Diffusion coefficient of an exclusion process with longer or concerted jumps

Each site of an infinite chain is empty (0) or holds a particle (1). Strings of adjacent sites change at these rates:
0100 ⇌ 0010: 2 both ways
1101 ⇌ 1011: 4 both ways
100 ⇌ 001: 1/2 both ways
1000 ⇌ 0001: 2 both ways
In equilibrium the sites are independent, and 0, 1 have probabilities 1/3, 2/3. Particles are conserved, so there is no gap: if nothing else is conserved, hydrodynamics predicts that a wave of small wave number k relaxes at the rate Dk². Bound the Green–Kubo coefficient D.

Bounds are rounded outwards (lower ones down, upper ones up). Percentages come from the printed bounds, and the one after “at least” is rounded down.

The density is 2/3, and the particle number's variance per site is χ = 2/9. By the Varadhan–Spohn formula, Dχ is the infimum of ΣPc(d + δG)². The sum is over the forward moves, of probability P, rate c and particle displacement d, and δG is the change in any weighted count G of local patterns. G = 0 gives Dχ ≤ (2/81)(2) + (8/81)(4) + (2/27)(1/2)(4) + (2/81)(2)(9) = 28/27, so D ≤ 14/3.

Upper bounds. Let N count a pattern, with * for any site. Scaling one count optimally removes b²/A, where b = ΣPc·d·δG and A = ΣPc·δG². For G = N(1*11) − N(11*1), the flux Pc splits by (d, δG) as (1, 0): 716/2187, (1, 1): 224/2187, (1, 2): 32/2187, (2, −2): 16/19683, (2, −1): 152/19683, (2, 0): 131/6561, (2, 1): 152/19683, (2, 2): 16/19683, (3, −2): 64/59049, (3, −1): 608/59049, (3, 0): 524/19683, (3, 1): 608/59049, (3, 2): 64/59049. The distinct gains from a pattern of up to 4 sites that contains no 0, alone or less its mirror image:
G | b | A | D ≤
N(1*11) | 16/243 | 1480/6561 | 4.581
N(1*11) − N(11*1) | 32/243 | 464/2187 | 4.299

Lower bounds. Take other reversible rates a, of either sign, on the same moves, such that forward minus backward rates in a window equal h(window less its last site) − h(window less its first). Then ΣPa·δG = 0 for every G, and Cauchy–Schwarz gives Dχ ≥ (ΣPad)²/Σ(Pa²/c).
With each rule padded to 4 sites (an odd extra site goes on the right), take a = −2 for 0100→0010, 2 for 1101→1011, 1 for 1000→0010, 1 for 1001→0011, 6 for 1000→0001. Then h = 6[**1] + 5[*1*] − 4[*11] + 7[1**] − 8[1*1] − 5[11*] + 6[111], where brackets test a pattern. So Dχ ≥ (20/27)²/(20/27), and D ≥ 10/3.
With each rule padded to 6 sites (an odd extra site goes on the right), take a = 5 for 001000→000100, −1 for 101000→100100, −6 for 101001→100101, 8 for 011010→010110, 8 for 011011→010111, 8 for 111010→110110, 8 for 111011→110111, 2 for 010000→000100, 1 for 010001→000101, 2 for 010010→000110, 2 for 010011→000111, 3 for 110000→100100, 2 for 110001→100101, 4 for 110010→100110, 4 for 110011→100111, 9 for 010000→000010, 16 for 010001→000011, 15 for 110000→100010, 22 for 110001→100011, and otherwise 0. Then h = 9[***1*] + 7[***11] + 16[**1**] − 6[**1*1] − 7[**11*] − [**111] + 11[*1***] + 5[*1**1] − 10[*1*1*] − 12[*1*11] − 9[*11**] + [*11*1] + 8[*111*] + 6[*1111] − 6[1***1] + 5[1**1*] − [1**11] − 6[1*1**] + 12[1*1*1] + [1*11*] − 5[1*111] + 7[11***] + [11**1] − 12[11*1*] + 6[11*11] − [111**] − 7[111*1] + 6[1111*]. So Dχ ≥ (200/81)²/(5326/729), and D ≥ 3.755.

Optimizing over all patterns, or all such rates, within a window:
sites | independent choices of a | D ≥ | D ≤ | seconds
2 | – | – | 4.667 | <0.01
3 | – | – | 4.667 | <0.01
4 | 3 | 3.333 | 4.299 | <0.01
5 | – | – | 4.213 | 0.01
6 | 7 | 3.761 | 4.133 | 0.1
7 | – | – | 4.091 | 0.3
8 | 21 | 3.811 | 4.059 | 2
10 | 74 | 3.844 | – | 1

So 3.844 ≤ D ≤ 4.059, a width of 5.3% of the upper bound. The uncorrelated estimate G = 0 is too high by at least 14%. With the same rates at other densities (a on 8 sites, G on 7):
density | bound from G = 0 | D ≥ | D ≤
2/11 | 15.16 | 14.94 | 15.02
2/5 | 9.040 | 8.273 | 8.534
6/7 | 3.633 | 3.369 | 3.440
18/19 | 3.751 | 3.709 | 3.719